Six pairs in 12 levels with a shell gap, with repulsive pairing

A grain has 12 twofold levels at ε₁, …, ε₁₂ = 0, 1, 2, 3, 4, 5, 8, 9, 10, 11, 12, 13. With b_i† creating a pair in level i and n_i = b_i†b_i = 0 or 1, H = Σ 2ε_i n_i − Σ G_ij b_i†b_j, where G_ij = −1 for all i and j. Bound the lowest energy E of 12 electrons that are all paired (924 states).

After allowing for any numerical error, bounds are rounded outwards (lower ones down, upper ones up). Gaps come from the printed numbers.

The best single filling of six levels gives E ≤ 30 + 6 = 36. Second-order perturbation theory lowers that by 1²/6 + 1²/8 + 1²/8 + 1²/10 + … (36 terms) ≈ 2.518, to 33.482, which the bounds below show to be under E. ⟨H⟩ is linear in the positive matrix P_ij = ⟨b_i†b_j⟩ of trace 6, and a single pair's energies are ≥ 0.38, 2.46, 4.52, 6.59, …, so E ≥ 6·0.38 = 2.28. Yang's cap of 6·7/12 = 7/2 on P's eigenvalues gives E ≥ (7/2)·0.38 + (5/2)·2.46 ≥ 7.48.

Projected BCS gives E ≤ 34.5405 and diagonalization gives E ≤ 34.4960, a gain of 1.504 on the single filling, and gaps are shares of that. Minimizing ⟨H⟩ under more and more conditions that every state obeys (⪰ 0 marks a Gram matrix) gives lower bounds:
(1) P ⪰ 0, ⟨n_i⟩ ≤ 1 and Σ⟨n_i⟩ = 6 (78 moments, 20 ms): E ≥ 29.9999, gap 299%. This optimum has |P(1,2)| = 0.32, above √((1 − ⟨n₁⟩)(1 − ⟨n₂⟩)) = √((1 − 1.00)(1 − 1.00)), which (2) forbids.
(2) Holes, ⟨b_i b_j†⟩ ⪰ 0 (78 moments, 30 ms): E ≥ 34.4788, gap 1.1%.
(3) Positive density matrices for all 66 sets of two levels (144 moments, 0.2 s): E ≥ 34.4788, no gain to these digits.
(4) ⟨n_i n_j⟩ ⪰ 0 and Σ_j ⟨n_i n_j⟩ = 6⟨n_i⟩ (144 moments, 0.2 s): E ≥ 34.4818, gap 0.94%.
(5) The 24 matrices ⟨m b_i†b_j + (1 − m) b_j b_i†⟩ ⪰ 0, with m = n_k or 1 − n_k and i, j ≠ k (144 moments, 0.2 s): E ≥ 34.4818, no gain to these digits.
(6) Both halves of (5) separately, with Σ_(k≠i,j) ⟨n_k b_i†b_j⟩ = 5 P_ij for i ≠ j (804 moments, 0.8 s): E ≥ 34.4872, gap 0.59%.
At (5), dropping (2) gives 34.4050, (3) gives 34.4788 and (4) gives 34.4788.

Some of the moments at some of these optima (uncertified), beside the trial states':
optimum | (1) | (2) | (4) | (6) | projected BCS | diagonalization
⟨n₁⟩ | 1.00 | 0.99 | 0.99 | 0.99 | 0.99 | 0.99
⟨n₃⟩ | 1.00 | 0.99 | 0.99 | 0.99 | 0.99 | 0.99
⟨n₄⟩ | 1.00 | 0.99 | 0.99 | 0.99 | 0.99 | 0.99
⟨n₅⟩ | 1.00 | 0.98 | 0.98 | 0.98 | 0.99 | 0.98
⟨n₆⟩ | 1.00 | 0.98 | 0.98 | 0.98 | 0.98 | 0.98
⟨n₇⟩ | 0.00 | 0.02 | 0.02 | 0.02 | 0.02 | 0.02
⟨n₈⟩ | 0.00 | 0.02 | 0.02 | 0.02 | 0.01 | 0.02
⟨n₉⟩ | 0.00 | 0.01 | 0.01 | 0.01 | 0.01 | 0.01
⟨n₁₀⟩ | 0.00 | 0.01 | 0.01 | 0.01 | 0.01 | 0.01
⟨n₁₂⟩ | 0.00 | 0.01 | 0.01 | 0.01 | 0.01 | 0.01
P(6,1) | −0.21 | 0.01 | 0.01 | 0.01 | 0.01 | 0.01
P(6,5) | −0.20 | 0.02 | 0.02 | 0.02 | 0.02 | 0.02
P(6,7) | 0.00 | −0.09 | −0.10 | −0.09 | −0.07 | −0.09
P(6,8) | 0.00 | −0.07 | −0.07 | −0.07 | −0.06 | −0.07
P(6,12) | 0.00 | −0.04 | −0.04 | −0.04 | −0.04 | −0.04
P's top eigenvalue | 1.33 | 1.12 | 1.12 | 1.11 | 1.10 | 1.11

So E is 34.4872 to 34.4960, with the lower bound from step (6), whose own certificate isn't printed. Other sectors are bounded by separate runs of step (6) and of the trial states. With levels 6 and 7 blocked by single electrons (energy 5 + 8) and five pairs in the rest, the total is 36.9885 to 36.9926. Breaking that pair changes the energy by 2.4925 to 2.5054, against 3 without interaction. With levels 5 and 7 blocked by single electrons (energy 4 + 8) and five pairs in the rest, the total is 37.9584 to 37.9632. Breaking that pair changes the energy by 3.4624 to 3.4760, against 4 without interaction.